Bounding an observable with 2-RDM conditions: 6 electrons in 5 orbitals of the azide ion with its N1–N2 and N2–N3 bonds stretched to 1.35 Å

The azide ion (N₃⁻, SMILES [N-]=[N+]=[N-], with its heavy atoms numbered from the left), with its N1–N2 and N2–N3 bonds stretched from 1.16 to 1.35 Å. It lies along z. We keep 6 electrons in 5 localized RHF/6-31G orbitals, and freeze the other 16. Filled in the mean field: 1 = πx(N1–N2), 2 = πx(N2–N3), 3 = πy(N2–N3). Empty: 4 = πx*(N1–N2–N3), 5 = πy*(N1–N2–N3).

H = Σ h_pq E_pq + ½ Σ (pq|rs)(E_pq E_rs − δ_qr E_ps), where E_pq = a_p†a_q + b_p†b_q, and a and b annihilate up and down electrons. Our bounds are for this finite model, defined by these rounded integrals, with h_pq = h_qp, (pq|rs) = (qp|rs) = (rs|pq) and all others zero. All energies are in millihartree.
h11 = −1859, h22 = −2201, h33 = −2212, h44 = −1887, h55 = −1956, h12 = −183, h14 = 250, h24 = −31, h35 = −11
(11|11) = 509, (11|22) = 300, (11|33) = 290, (11|44) = 435, (11|55) = 408, (22|22) = 509, (22|33) = 469, (22|44) = 435, (22|55) = 408, (33|33) = 509, (33|44) = 408, (33|55) = 435, (44|44) = 490, (44|55) = 456, (55|55) = 490
(12|12) = 36, (13|13) = 4, (14|14) = 134, (15|15) = 11, (23|23) = 20, (24|24) = 134, (25|25) = 11, (34|34) = 11, (35|35) = 134, (45|45) = 17
(11|12) = 14, (11|14) = 70, (11|24) = −98, (11|35) = −87, (22|12) = 14, (22|14) = −98, (22|24) = 70, (22|35) = 58, (33|12) = 14, (33|14) = −87, (33|24) = 58, (33|35) = 70, (44|12) = 31, (44|14) = −38, (44|24) = −38, (44|35) = −34, (55|12) = 27, (55|14) = −34, (55|24) = −34, (55|35) = −38
(12|14) = −47, (12|24) = −47, (12|35) = −37, (13|15) = −5, (13|25) = −5, (13|34) = −5, (13|45) = 2, (14|24) = −10, (14|35) = −13, (15|23) = −6, (15|25) = 1, (15|34) = 1, (15|45) = −2, (23|25) = 6, (23|34) = 6, (23|45) = 13, (24|35) = 112, (25|34) = 11, (25|45) = −2, (34|45) = −2

We want two-sided bounds on A = m1m2, a charge correlation of πx(N1–N2) and πx(N2–N3), in the lowest singlet. Which conditions matter for it? The variational 2-RDM (two-electron reduced density matrix) lower bound, or bootstrap, is a semidefinite program. Its unknowns are the one- and two-body moments (expectation values), and it minimizes ⟨H⟩ under conditions that the true state meets. The moments that it finds, the minimizer, need not be those of any state. They can be taken real, and averaged over spin rotations and the changes of orbitals' signs that leave H unchanged. We start with the sum rules ⟨N⟩ = 6, ⟨E_pq N⟩ = 6⟨E_pq⟩ and ⟨S²⟩ = 0, and with ⟨O†O⟩ ≥ 0 for every O that removes two electrons (the P condition), adds two (Q) or moves one (G). To bound A, we minimize ⟨A⟩ or ⟨−A⟩ instead, with the ceiling ⟨H⟩ ≤ −7008.11, which is just above the energy of the trial state. At each step we try further conditions, going on to larger ones, up to a limit, if none gains much. We shortlist them by their results, and from that list keep the cheapest that narrows the range at least two thirds as much as the best. Tables also give the gain in the energy bound.

For orbital 1, say, α1 = a1†a1, β1 = b1†b1, α1′ = 1 − α1, n1 = E11, m1 = 2 − n1, S1 is its spin, and z1, s1 and d1 project on zero, single and double occupation. A configuration lists the number of electrons in each orbital. We compare with a trial state, here the lowest singlet eigenvector, at −7008.115. Its main configurations, with their weights rounded down, are 22200 87.5%, 21111 3.2%, 02220 3.1%, 22002 2.0%, 20220 1.4%, 22101 0.48%. Numbers are computed in floating point unless they are called proved. Proved bounds are rounded outwards. Unproved energies and gains can be off by 1 in their last digit, as we round them so that they add up. Working uses the printed numbers, an expectation value given without working uses the unrounded moments, and a 0 may be a small number rounded.

The trial state has ⟨A⟩ = 0.0065. Adding λA to H, made Hermitian, would change its energy by λ⟨A⟩ − ½χλ² to second order, with χ = 0.0225 per hartree. So actual states with a small extra energy g can shift ⟨A⟩ by about √(2χg). P, Q and G bound the energy by −7015.910, which is g = 7.800 below the ceiling, and that suggests a range of ±0.0187. Diagonalizing H + λA for all λ shows that actual singlet states within that g shift it by −0.0065 and +0.0359 at most.

Step 1. The range is 0.0000 to 0.1584, a width of 0.1584. We always look at the end that is further from the trial state's value. Here that is the upper end, the minimizer of ⟨−A⟩. We show a few of the moments, rounded, in units of 10⁻⁴. We mostly pick ones that differ a lot from the trial state's, or that A or a test below depends on.
moment | meaning | trial state | minimizer
n5 | electrons in πy*(N1–N2–N3) | 939 | 1973
m1m2 | holes in πx(N1–N2) times holes in πx(N2–N3) | 65 | 1584
m1n5 | holes in πx(N1–N2) times electrons in πy*(N1–N2–N3) | 140 | 1923
m2n4 | holes in πx(N2–N3) times electrons in πx*(N1–N2–N3) | 1154 | 2429
S3·S4 | spin correlation of πy(N2–N3) and πx*(N1–N2–N3) | 50 | 148
E21² | a pair from πx(N1–N2) to πx(N2–N3) | 415 | 355
E52E43 | electrons from πx(N2–N3) to πy*(N1–N2–N3) and from πy(N2–N3) to πx*(N1–N2–N3) | 1072 | 295
Against the trial state, the minimizer changes the terms of H that move no electrons by +34.91. Among the others, it saves most on moving two electrons from πx(N2–N3) and πy(N2–N3) to πx*(N1–N2–N3) and πy*(N1–N2–N3) (−13.65), then a pair from πx(N1–N2) to πx*(N1–N2–N3) (−8.97).
With K = n4 + n5 electrons excited, ⟨K(K − 1)⟩/⟨K⟩ would be 1 for double excitations alone. It is 1.11 in the trial state and 1.99 in the minimizer, whose excitations come in larger bunches.

To find the numbered tests, we scan thousands of simple inequalities at the minimizer, and pick a few that it breaks, favouring short ones with a large estimated gain.

(1) An orbital that is empty or doubly occupied acts as a spin ½ (Anderson's pseudospin), which adding a pair flips. W = ¼[(n1 − 1)(n2 − 1) + (E12² + E21²)] is a product of the pseudospins of πx(N1–N2) and πx(N2–N3). It is ¼ or −¾ if neither is singly occupied, and otherwise 0. So W ≤ ¼(1 − s2).
⟨¼(1 − s2) − W⟩ = ⟨¼ m1 + ½ z2 − ¼ m1m2 − ½ E21²⟩ = ¼(1251) + ½(427) − ¼(1584) − ½(355) ≈ −47, which is impossible. The trial state gives 68.

(2) The spin of πy(N2–N3) can couple to πx*(N1–N2–N3) only while that holds one electron, and S3·S4 is −¾ in a singlet and ¼ in a triplet. So S3·S4 ≤ ¼ s4.
⟨¼ s4 − S3·S4⟩ = ¼(363) − 148 ≈ −57, which is impossible. The trial state gives 52.

Erdahl's T1 condition is ⟨O†O + OO†⟩ ≥ 0 for any sum O of products of three annihilators. The three-body terms cancel.
(3) This tests the amplitude for moving a pair from πx(N1–N2) to πx*(N1–N2–N3) with the T1 operators u = a2a4b4 and v = a1b1a2, writing (u,v) for ⟨u†v + vu†⟩.
(u,u) = ⟨α2α4β4 + α2′α4′β4′⟩ = ⟨α2′ − α2′α4 − α2′β4 + α4β4⟩ = 679 − 679 − 536 + 733 = 197
(v,v) = ⟨α1β1α2 + α1′β1′α2′⟩ = ⟨1 − α1′ − β1′ − α2′ + α1′β1′ + α1′α2′ + β1′α2′⟩ = 10000 − 625 − 625 − 679 + 558 + 390 + 402 = 9421
(u,v) = ⟨a4†b4†b1a1⟩ = −2075
For O = 5u + v, (O,O) = 25(197) + 9421 + 10(−2075) = −6404, which is impossible. The trial state gives 1228.

T2 is like T1, but for products of a creator followed by two annihilators. Braces limit O to some orbitals. Three sets in braces give the orbitals for each of O's three factors. We can ask that a few orbitals have a positive reduced density matrix, with only the electron numbers and spins that the other orbitals can complete. Its higher moments are new unknowns, shared with any other condition on those orbitals. A triangle inequality says that the probabilities of an occupation pattern on three spin orbitals and of its opposite have a nonnegative sum. The Brillouin conditions are ⟨[H, E_pq]⟩ = 0, which holds in any eigenstate.
A condition's cost is its number of Lagrange multipliers: one for an equation or inequality, and r(r + 1)/2 for each spin block with r rows, which makes 1000 for P, Q and G.
To search for good orbitals for a type of condition, we estimate the gains of many choices for the end that we look at, solve with up to three of the most promising, and list the best for that end. Other candidates may just take the orbitals of a numbered test. In all we solve with 15 conditions, and list 10.
condition | cost | energy gain | least ⟨A⟩ | greatest ⟨A⟩ | width
(1) alone | 1 | 0.000 | 0.0000 | 0.1566 | 0.1566
Brillouin conditions | 10 | 0.000 | 0.0000 | 0.1583 | 0.1583
T1 on {2}{1,4}{1,4} | 11 | 0.003 | 0.0000 | 0.1298 | 0.1298
density matrix of {1,2} | 15 | 0.000 | 0.0000 | 0.1550 | 0.1550
(2) for every choice of orbitals | 20 | 0.021 | 0.0000 | 0.1566 | 0.1566
T1 on {1,2,4} | 37 | 0.127 | 0.0000 | 0.1141 | 0.1141
T2 on {1,2} | 39 | 0.000 | 0.0000 | 0.1564 | 0.1564
density matrix of {1,2,4} | 91 | 1.243 | 0.0000 | 0.0566 | 0.0566
T1 on {1,4}{1,2,4}{1,4,5} | 115 | 0.304 | 0.0000 | 0.1106 | 0.1106
all triangle inequalities | 240 | 0.022 | 0.0000 | 0.1584 | 0.1584
The Brillouin conditions close 0% of the energy gap, and under 1% of the range. We keep the density matrix of {1,2,4}.

Step 2. We look at the upper end, the minimizer of ⟨−A⟩.
moment | meaning | trial state | minimizer
d5 | πy*(N1–N2–N3) doubly occupied | 247 | 540
n5 | electrons in πy*(N1–N2–N3) | 939 | 1495
m1m2 | holes in πx(N1–N2) times holes in πx(N2–N3) | 65 | 566
S2·S5 | spin correlation of πx(N2–N3) and πy*(N1–N2–N3) | 51 | 152
E42² | a pair from πx(N2–N3) to πx*(N1–N2–N3) | −2275 | −2872
⟨K(K − 1)⟩/⟨K⟩ is 1.57, against 1.11 in the trial state.

(4) The spin of πy*(N1–N2–N3) can couple to πx(N2–N3) only while that holds one electron. So S2·S5 ≤ ¼ s2.
⟨¼ s2 − S2·S5⟩ = ¼(375) − 152 ≈ −58, which is impossible. The trial state gives 50.

(5) W = 3 S3·S5 − 5 S2·S5 vanishes unless πy*(N1–N2–N3) has an unpaired electron. If only orbital 3 has one too, W ≥ −9/4, and if only 2 has, W ≥ −5/4. If both have, W is −½ in the quartet and −3 or 4 in the doublets. So W ≥ −3 s5.
⟨3 s5 + 3 S3·S5 − 5 S2·S5⟩ = 3(414) + 3(−275) − 5(152) = −343, which is impossible. The trial state gives 121.

The stability condition is ⟨[O†, [H, O]]⟩ ≥ 0 for every combination O of the E_pq, which keeps N and S and so can't lower the energy.
We solve with 22 conditions, and list 10. From a long list like this one we also drop some at random, but never the best of all for that end.
condition | cost | energy gain | least ⟨A⟩ | greatest ⟨A⟩ | width
(4) alone | 1 | 0.000 | 0.0000 | 0.0558 | 0.0558
(5) alone | 1 | 0.018 | 0.0000 | 0.0563 | 0.0563
Brillouin conditions | 10 | 0.000 | 0.0000 | 0.0566 | 0.0566
T1 on {5}{1,2,4}{1,2,4} | 51 | 0.024 | 0.0000 | 0.0542 | 0.0542
density matrix of {1,3,4} | 91 | 0.776 | 0.0000 | 0.0498 | 0.0498
density matrix of {2,3,5} | 91 | 0.422 | 0.0000 | 0.0531 | 0.0531
density matrices of {1,2,5}, {1,3,4} and {2,3,5} | 273 | 1.067 | 0.0000 | 0.0475 | 0.0475
stability condition | 325 | 0.000 | 0.0000 | 0.0566 | 0.0566
T2 on {1,4}†{3,5}{1,2,4} | 378 | 2.171 | 0.0000 | 0.0435 | 0.0435
density matrix of {2,3,4,5} | 475 | 2.232 | 0.0000 | 0.0344 | 0.0344
We keep the density matrix of {2,3,4,5}.

Step 3. We look at the upper end, the minimizer of ⟨−A⟩.
moment | meaning | trial state | minimizer
m1 | holes in πx(N1–N2) | 818 | 1106
n4 | electrons in πx*(N1–N2–N3) | 1565 | 2010
m1m2 | holes in πx(N1–N2) times holes in πx(N2–N3) | 65 | 344
E41 | an electron from πx(N1–N2) to πx*(N1–N2–N3) | −821 | −908
E53² | a pair from πy(N2–N3) to πy*(N1–N2–N3) | −2876 | −3210
⟨K(K − 1)⟩/⟨K⟩ is 1.31, against 1.11 in the trial state.

We solve with 12 conditions, and list 7.
condition | cost | energy gain | least ⟨A⟩ | greatest ⟨A⟩ | width
Brillouin conditions | 10 | 0.077 | 0.0000 | 0.0342 | 0.0342
density matrix of {1,3} | 15 | 0.000 | 0.0000 | 0.0344 | 0.0344
T1 on {1,3,4,5} | 220 | 0.024 | 0.0000 | 0.0341 | 0.0341
all triangle inequalities | 240 | 0.000 | 0.0000 | 0.0344 | 0.0344
stability condition | 325 | 0.000 | 0.0000 | 0.0344 | 0.0344
T2 on {1,4}†{3,5}{1,2,4} | 378 | 1.146 | 0.0000 | 0.0300 | 0.0300
density matrix of {1,2,3,4} | 475 | 2.428 | 0.0004 | 0.0199 | 0.0195
We keep the density matrix of {1,2,3,4}.

Step 4. We look at the upper end, the minimizer of ⟨−A⟩.
moment | meaning | trial state | minimizer
n4 | electrons in πx*(N1–N2–N3) | 1565 | 1890
m1m2 | holes in πx(N1–N2) times holes in πx(N2–N3) | 65 | 199
S1·S2 | spin correlation of πx(N1–N2) and πx(N2–N3) | −47 | −118
E21 | an electron from πx(N1–N2) to πx(N2–N3) | 367 | 564
E42² | a pair from πx(N2–N3) to πx*(N1–N2–N3) | −2275 | −2466

T2′ extends T2 by letting each of its two squares add its own single annihilators, on any of the same orbitals, to O. Doublet or quartet limits O to that spin.
We solve with 22 conditions, and list 10.
condition | cost | energy gain | least ⟨A⟩ | greatest ⟨A⟩ | width
Brillouin conditions | 10 | 0.122 | 0.0006 | 0.0195 | 0.0189
quartet T1 | 55 | 0.000 | 0.0004 | 0.0199 | 0.0195
density matrix of {1,4,5} | 91 | 0.001 | 0.0005 | 0.0198 | 0.0193
quartet T2 on {1,2,4}†{1,2,5}{2,3,4,5} | 378 | 0.327 | 0.0011 | 0.0189 | 0.0178
T2 on {1,2,3} | 423 | 0.000 | 0.0004 | 0.0199 | 0.0195
density matrix of {1,3,4,5} | 475 | 0.549 | 0.0008 | 0.0169 | 0.0161
T2′ on {1,2,3,4}†{1,3,4}{3,4,5} | 2511 | 0.398 | 0.0010 | 0.0184 | 0.0174
T2′ on {1,2,3,4}†{1,2,4}{1,2,3,4,5} | 5131 | 0.690 | 0.0018 | 0.0174 | 0.0156
all of T2 | 9150 | 1.704 | 0.0040 | 0.0100 | 0.0060
all of T2′ | 10455 | 1.704 | 0.0040 | 0.0100 | 0.0060
We keep all of T2.

For comparison, we add whole conditions to P, Q and G in place of ours.
condition | cost | energy gap | width | width with the Brillouin conditions too
all of T1 | 875 | 4.880 | 0.0669 | 0.0669
all of T2′ | 10455 | 1.194 | 0.0158 | 0.0157

For the conditions that we kept, the Lagrange multipliers write A and −A as constants plus terms with nonnegative expectation values (sum-of-squares certificates, too long to print). Rounding them and the trial state, checking in exact arithmetic and rounding the result outwards proves 0.0040 ≤ ⟨A⟩ ≤ 0.0101.